Zero-point energy of OCl₂ with the exact kinetic energy

In OCl₂, let ρ₁ and ρ₂ be the vectors from the central O to the two Cl atoms, in units of 1.708 Å, and θ the angle between them. Put uᵢ = 1/|ρᵢ|, zᵢ = 1 − uᵢ and d = cos θ + 0.387. With the commonest isotopes and the centre of mass removed, in cm⁻¹,

H = −0.1652(∇₁² + ∇₂²) − (0.6011∇₁ + 0.6011∇₂)² + V₁ + V₂ + 0.1652(u₁² + u₂²)(110000d² + 14000d³) + W,
Vᵢ = 215000zᵢ² − 251000zᵢ³ + 7000000zᵢ⁶,
W = 110000z₁z₂ − 26000(z₁u₁d + z₂u₂d).

The potential was fitted to B3LYP/def2-TZVPP gradients near equilibrium, except for the sixth powers, which were added to keep each Vᵢ above most of its quadratic term. The rounded numbers define H. Bound the lowest of its levels E₀ ≤ E₁ ≤ … with zero angular momentum and no exchange symmetry imposed. All claims are about this model, not about experiment.

Bounds, including any figure marked "at least", are rounded outwards (lower ones down, upper ones up), and the coefficients of inequalities in the safe direction. Gaps and percentages come from the printed bounds.

Three steps lead to a solvable operator below H. The term with the sum of gradients is the central O atom's kinetic energy, which is nonnegative and is dropped. By Sturm's theorem Vᵢ ≥ 175000zᵢ². And completing squares, 110000z₁z₂ ≥ −55000(z₁² + z₂²) and −26000zᵢuᵢd ≥ −31100zᵢ² − 33000·0.1652uᵢ²d².

At zero angular momentum ψ depends only on the lengths ρᵢ and on c = cos θ, and on ρ₁ρ₂ψ each −∇ᵢ² acts as −∂²/∂ρᵢ² + uᵢ²L², with L² = −∂_c(1 − c²)∂_c. What is left therefore separates, since both bonds see the same angular operator L² + 77000d² + 14000d³. Its lowest levels λ are at least 254.94 and 764.82, as found in Legendre polynomials with the potential among high degrees replaced by its minimum.

Each bond is then a Kratzer problem k(−∂²/∂ρ² + λu²) + Dz², with levels D(1 − g/n²) for g = D/k and n = v + ½ + √(g + λ + ¼), v = 0, 1, …. For O–Cl, k = 0.1652 and D = 175000 − 55000 − 31100 = 88900, so g ≈ 538136 and the lowest has n − √g ≈ 0.673915 and an energy of at least 163.11. Adding the two bonds' energies at the same λ, for quanta (v₁, v₂, angular), gives E₀ ≥ 326.22 from (0, 0, 0), E₁ ≥ 494.02 from (0, 0, 1), E₂ ≥ 567.43 from (0, 1, 0) and E₃ ≥ 567.43 from (1, 0, 0) (300 ms).

That bound on E₀ is 474 under the best upper bound below, or 59% of E₀. In the best trial state below (uncertified), the central atom's kinetic energy accounts for 241 of it, the lowered stretching curves for 63 and the cross terms for 127; the other 43 is gained by relaxing the state.

Temple's inequality needs a bound on E₁ above E₀ ≈ 800.0, and 494.02 is below it. Call the separable operator H₀. The levels of H₀ + t(H − H₀) rise with t, so a lower bound at one t holds at all larger t, and for H. If at some t a level's Ritz value is under the known bound on the next, Lehmann's method bounds that level and all lower ones from below. Starting from the separable state (0, 3, 0), with 520 functions (30 s):

t | known | Ritz value of the level beneath, at this t | new bounds
0.02 | E₁₇ ≥ 1046.92 | 1025.4 | E₁₆ ≥ 1025.3, E₁₃ ≥ 1008.3
0.06 | E₁₃ ≥ 1008.3 | 993.0 | E₁₂ ≥ 993, E₁₁ ≥ 990.5
0.1 | E₁₁ ≥ 990.5 | 954.0 | E₁₀ ≥ 954, E₇ ≥ 947
0.16 | E₇ ≥ 947 | 927.3 | E₆ ≥ 927.2, E₅ ≥ 923.9
0.26 | E₅ ≥ 923.9 | 899.5 | E₄ ≥ 899.5
0.34 | E₄ ≥ 899.5 | 889.2 | E₃ ≥ 889.1, E₂ ≥ 887.5
0.58 | E₂ ≥ 887.5 | 870.8 | E₁ ≥ 870.7

Now take ρ₁^640.2 exp(−639ρ₁) ρ₂^640.2 exp(−639ρ₂) (1 − cos θ)^105(1 + cos θ)^47 times a polynomial in ρ₁, ρ₂ and cos θ. All integrals are rational multiples of its norm (4.0 s). The Ritz energy ε is an upper bound, and with E₁ ≥ 870.7 and the variance σ², Temple's lower bound is ε − σ²/(870.7 − ε), provided that the denominator is positive.

degree | functions | ε | σ² | Temple's bound | gap/E₀
0 | 1 | 875.2 | 72220 | no bound | –
2 | 10 | 811.4 | 17730 | 512.4 | 37%
4 | 35 | 801.9 | 4180 | 741.1 | 7.6%
6 | 84 | 800.3 | 863.9 | 788.0 | 1.5%
8 | 165 | 800.1 | 160.1 | 797.7 | 0.30%
10 | 286 | 800.01 | 27.59 | 799.61 | 0.050%

So 799.61 ≤ E₀ ≤ 800.01 for OCl₂. The harmonic frequencies of this H are 656.24, 653.04 and 296.30, and half their sum, 802.79, is too high by at least 2.7. The best state has ⟨zᵢ⟩ = 0.00263 and ⟨d⟩ = 0.00073, uncertified.

Gaps and ratios use the printed bounds unless stated. Intermediate decimals and uncertified values are each rounded from full precision, but the half sum and the gain from relaxing use the printed ones. The final lower bound is the row of degree 10.